Certifying the spin gap of a C₁₁H₁₁ radical with one square in the Pariser–Parr–Pople model

The molecule is C₁₁H₁₁, with the SMILES [CH2]C(=C)C(=C)C1=CC(=C)C1=C. Its 11 carbons, numbered in that order, have one π orbital each, and the 11 bonds are 1–2–3, 4–5, 6–7–8–9, 10–11, 2–4, 4–6, 6–10 and 8–10. The Hamiltonian is H = −t Σ hᵢⱼ + U Σ nᵢ↑nᵢ↓ + Σ Vᵢⱼ(nᵢ − 1)(nⱼ − 1), where hᵢⱼ = Σσ (c†ᵢσ cⱼσ + h.c.) hops along a bond. Here t = 2.4 eV and U = 11.26 eV. The geometry is idealized as flat, with bonds of 1.4 Å, regular rings, radial bonds from the rings and 120° angles in the chains; 1–2–4–5 and 2–4–6–10 are trans. The last sum has each pair of atoms once. At r Å apart, Vᵢⱼ is Ohno's form U/√(1 + (Ur/14.4)²) rounded to 0.01 eV, which at the shortest distances gives 7.59 eV at 1.40 Å, 6.11 eV at 1.98 Å and 5.25 eV at 2.425 Å.

For 11 π electrons in this finite lattice model, E(S) is the lowest energy with total spin S. Which spin lies lowest, and by how much?

Bounds are rounded outwards (lower ones down, upper ones up). Gaps and percentages come from the rounded numbers.

The Hückel levels are ±5.794, ±4.435, ±2.400, ±1.837, ±0.994 and 0 eV, so 11 free electrons leave an open shell, with one in the orbital at 0 eV. That level is spanned by |1⟩ − |3⟩. Atoms 1, 3, 4, 7, 9 and 10 form one sublattice, against five in the other, so Ovchinnikov's rule suggests S = 1/2. The table has the first four of the six possible spins.

S | multiplets | free electrons | E(S) ≤ (Lanczos vector)
1/2 | 104,544 | −30.92 | −21.906
3/2 | 81,675 | −28.93 | −20.434
5/2 | 24,200 | −25.26 | −17.917
7/2 | 2,904 | −20.46 | −14.601

The trial states suggest Δ = E(3/2) − E(1/2) ≈ 1.472 eV, but a positive lower bound on Δ needs a lower bound on E(3/2) above −21.906 eV. We minimize ⟨H⟩ over moments for which ⟨A†B⟩ is a positive semidefinite matrix, and verify the dual solution in interval arithmetic. The sector enters as ⟨A†Z⟩ = 0 for Z = Σnᵢ − 11 and the total Sᶻ − S and S⁺, which annihilate a multiplet's top state. Moments are averaged over particle–hole conjugation. Rung 0 draws A and B from 1, cᵢσ, nᵢ, nᵢ↑nᵢ↓, cᵢ↑cᵢ↓ and the spins Sᵢ, and each later rung adds a family, all together with adjoints, spin-rotated images and i ↔ j.

rung | added | moments | seconds | E(1/2) ≥ | E(3/2) ≥ | Δ ≥ | Δ ≤
0 | – | 462 and 462 | 0.6 | −30.920 | −28.932 | −7.026 | 10.486
1 | nᵢ↓cᵢ↑ on the 11 atoms | 627 and 627 | 1.2 | −25.667 | −24.299 | −2.393 | 5.233
2 | c†ᵢσ cⱼσ′ and cᵢσ cⱼσ′ on the 11 bonds | 1528 and 1528 | 9.6 | −23.385 | −22.008 | −0.102 | 2.951
3 | Sᶻᵢcⱼ↑ + S⁻ᵢcⱼ↓ on the 11 bonds | 2080 and 2080 | 20 | −22.811 | −21.472 | 0.434 | 2.377
4 | nᵢcⱼ↑ on the 11 bonds | 2958 and 2958 | 49 | −22.492 | −21.151 | 0.755 | 2.058
5 | c†ⱼ↓cᵢ↑cᵢ↓ on the 11 bonds | 4146 and 4146 | 105 | −22.397 | −21.046 | 0.860 | 1.963

Rung 3 is the first to prove Δ > 0, and the last bracket is 75% as wide as the expected gap. For the other spins, rung 2 without the condition on S⁺ gives E(S) ≥ −19.285 eV for all S ≥ 5/2. So the ground state is a doublet, as the sublattice count suggested, and these bounds put every other spin at least 0.860 eV higher. The differences of each rung's two lower bounds, 1.368, 1.377, 1.339, 1.341 and 1.351 eV from rung 1 on, are only estimates. At rung 3, a rotation-invariant mixture with only ⟨S²⟩ ≥ 15/4 has 992 moments and gives E(3/2) ≥ −22.828 eV, a loss of 1.356 eV. Keeping Sᶻ = 3/2 but dropping the condition on S⁺ gives −21.474 eV, a loss of 0.002 eV.

Some uncertified moments at rung 5, beside the trial states', are:

moment | S = 1/2, optimum | S = 1/2, trial | S = 3/2, optimum | S = 3/2, trial
⟨Sᶻ₁⟩ | 0.258 | 0.292 | 0.297 | 0.294
⟨Sᶻ₂⟩ | −0.053 | −0.069 | −0.055 | −0.065
⟨Sᶻ₃⟩ | 0.258 | 0.288 | 0.298 | 0.295
⟨Sᶻ₄⟩ | 0.013 | 0.019 | 0.030 | 0.011
⟨Sᶻ₅⟩ | −0.004 | −0.034 | 0.278 | 0.295
⟨Sᶻ₆⟩ | 0.001 | −0.008 | 0.114 | 0.142
⟨Sᶻ₇⟩ | 0.011 | 0.010 | 0.216 | 0.245
⟨Sᶻ₈⟩ | −0.001 | −0.003 | 0.004 | −0.018
⟨h₁₂⟩ | 1.235 | 1.242 | 1.202 | 1.237
⟨h₂₃⟩ | 1.239 | 1.254 | 1.199 | 1.232
⟨h₂₄⟩ | 0.686 | 0.623 | 0.744 | 0.650
⟨h₄₅⟩ | 1.510 | 1.603 | 1.094 | 1.106
⟨h₄₆⟩ | 0.844 | 0.737 | 1.131 | 1.184
⟨h₆₇⟩ | 1.313 | 1.419 | 0.752 | 0.625
⟨h₆,₁₀⟩ | 0.679 | 0.631 | 0.788 | 0.727
⟨h₇₈⟩ | 0.815 | 0.725 | 1.049 | 1.111
electrons per orbital at −1.837 | 1.897 | 1.898 | 1.800 | 1.849
electrons per orbital at −0.994 | 1.767 | 1.815 | 1.148 | 1.094
electrons per orbital at 0.000 | 1.000 | 1.000 | 1.000 | 1.000
electrons per orbital at 0.994 | 0.233 | 0.185 | 0.852 | 0.906
electrons per orbital at 1.837 | 0.103 | 0.102 | 0.200 | 0.151

For the plain Hubbard model on the same graph, in units of t, the first rungs give these lower bounds on Δ.

model | E(1/2) ≤ | E(3/2) ≤ | difference | rung 1 | rung 2 | rung 3
Hubbard, U = 1t | −10.501 | −9.841 | 0.660 | 0.474 | 0.486 | 0.578
Hubbard, U = 2t | −8.590 | −8.054 | 0.536 | 0.065 | 0.106 | 0.348
Hubbard, U = 4t | −5.955 | −5.591 | 0.364 | −0.477 | −0.380 | 0.067